Local-energy lower bounds in the M = 0⁺ sector of charges −2, −1, +3 with masses 1, 2, 2 in a plane

Particles 1, 2 and 3 have charges −2, −1, +3 and masses 1, 2, 2, and move in a continuous plane, with 1/r potentials. With ħ = 1,
H = p₁²/2 + p₂²/4 + p₃²/4 − 6/r₁ − 3/r₂ + 2/r₁₂,
where r₁ and r₂ are measured from particle 3 and p₃ = −p₁ − p₂.
The M = 0⁺ sector has angular momentum 0 and even parity under reflection. Its continuum starts at E∞ = −48, the 1s energy of the pair (1, 3), whose reduced mass is 2/3. Bound the bottom E₁ of its spectrum from below without knowing any higher level, with gaps relative to the binding energy B = E∞ − E₁.

Bounds and the final range are rounded outwards (lower ends down, upper ends up). Gaps come from the printed numbers.

Barta's inequality. Take φ = exp(−S), which needn't be normalizable. Writing ψ = φf gives ⟨H⟩ = ∫ |φ|² Σᵢ|∇ᵢf|²/(2mᵢ) + ⟨Hφ/φ⟩, so E₁ is at least the infimum of the local energy Hφ/φ = V + Σᵢ(ΔᵢS − |∇ᵢS|²)/(2mᵢ). The poles of the potential V cancel if S's slope in each distance is exactly that pair's reduced mass times its attraction, divided by ½ (in a plane), here (2/3) × 6/0.5, 1 × 3/0.5 and −(2/3) × 2/0.5. That gives S₀ = 8r₁ + 6r₂ − (8/3)r₁₂ and, with θᵢ the angle at particle i,
Hφ/φ = −214/3 + (64/3) cos θ₁ + 8 cos θ₂ − 24 cos θ₃.
This is least on a straight line, since a stationary triangle would need all three cosines' coefficients to share a strict sign. With particle 1, 2 or 3 in the middle it is −326/3, −82 or −18, so E₁ ≥ −326/3. Dropping the repulsion and p₃² gives −108, which is better. From above, 126 Hylleraas terms give E₁ ≤ −52.605, which sets the scale B ≈ 4.605.

Cubic corrections. Take S = S₀ + P/(ℓ² + r₁² + r₂²) with ℓ = 0.2, where the cubic P leaves those slopes unchanged wherever two particles meet. Hφ/φ is concave in P, so the best P solves a convex problem. Its terms were dropped one at a time, always the one least missed on a sample of triangles. The table admits them in the reverse order, and gives the best bound so far:
term added | E₁ ≥ | gap/B
r₁₂² | −326/3 | 12
r₂(r₁² − r₁₂²) | −90 | 8.1
r₁³ | −79.4 | 5.8
r₁(r₂² − r₁₂²) | −78.9 | 5.7
r₁₂³ | −78.9 | 5.7
[r₁r₂(r₁ + r₂ − r₁₂) + r₁₂(r₁² + r₂²)/2] | −77.8 | 5.5
r₂³ | −73.7 | 4.6
r₁² | −73.2 | 4.5
r₂² | −72.3 | 4.3
r₁₂(r₁² − r₂²) | −72.3 | 4.3
With all the terms, ℓ = 0.03 gives −83.1, ℓ = 0.07 gives −77.3 and ℓ = 0.6 gives −78.5.

Certificates. Clearing denominators turns Hφ/φ − E into a polynomial of degree 11, and its Bernstein coefficients are checked to be nonnegative on boxes of size and shape that cover all triangles, however large. With P's coefficients rounded, which can cost a little,
P = 0.44r₁₂² − 2.2r₂(r₁² − r₁₂²) proves E₁ ≥ −90.3;
P = 0.5r₁₂² − 1.6r₁³ − 1.2r₂(r₁² − r₁₂²) proves E₁ ≥ −80.4;
P = 0.18r₁² + 0.193r₂² + 0.474r₁₂² − 3.36r₁³ − 2.19r₂³ − 1.57r₁₂³ − 2.36r₁(r₂² − r₁₂²) − 2.93r₂(r₁² − r₁₂²) + 3.05[r₁r₂(r₁ + r₂ − r₁₂) + r₁₂(r₁² + r₂²)/2] proves E₁ ≥ −72.3. On a few triangles, the local energy of S₀ compares as follows with that for the last P, whose three parts use the unrounded slopes:
r₁, r₂, r₁₂ | Hφ/φ for S₀ | S's three slopes | V | terms linear in S | quadratic term | Hφ/φ
0.07, 0.14, 0.07 | −109 | 7.70, 5.27, −0.631 | −78.6 | 99.5 | −82.1 | −61.2
0.07, 0.14, 0.14 | −65 | 7.59, 5.35, 0.573 | −93 | 94 | −65 | −64
0.07, 0.35, 0.28 | −109 | 7.75, 3.38, 1.41 | −87 | 90 | −57 | −54
0.07, 0.35, 0.42 | −18 | 7.92, 3.36, 1.44 | −90 | 85 | −55 | −60
0.14, 0.07, 0.07 | −82 | 6.21, 6.15, −0.717 | −57 | 71 | −65 | −51
0.14, 0.21, 0.28 | −44 | 6.43, 4.61, 1.51 | −50 | 29 | −49 | −70
0.14, 0.7, 0.7 | −64 | 7.78, 2.97, 1.28 | −44 | 41 | −55 | −58
0.35, 0.14, 0.28 | −70 | 4.03, 6.31, 0.934 | −31 | 33 | −44 | −42

What holds the cubic bound down at ℓ = 0.2. The dual optimum (uncertified) is a distribution over the triangles where Hφ/φ is least. Each row merges nearby triangles and shows the heaviest:
weight | r₁, r₂, r₁₂
40% | 0.119, 0.187, 0.267
22% | 0.0659, 0.0659, ≈ 0 (flat)
17% | infinitely large, as 1.00 : 1.00 : ≈ 0 (flat)
9% | infinitely large, as ≈ 0 : 1.00 : 1.00 (flat)
7% | 0.128, ≈ 0, 0.128 (flat)
5% | ≈ 0, 0.179, 0.179 (flat)
< 1% | all others

Higher degrees. Take S = S₀ + P/(ℓ² + r₁² + r₂²)ⁿ, with P of degree 2n + 1 and ℓ from a coarse scan:
n | coefficients | ℓ | E₁ ≥ | gap/B | seconds
1 | 10 | 0.2 | −72.3 | 4.3 | 0.7
2 | 40 | 0.2 | −55.67 | 0.67 | 4
3 | 98 | 0.1 | −53.408 | 0.17 | 30
So −53.408 ≤ E₁ ≤ −52.605. The binding energy lies between 4.605 and 5.408.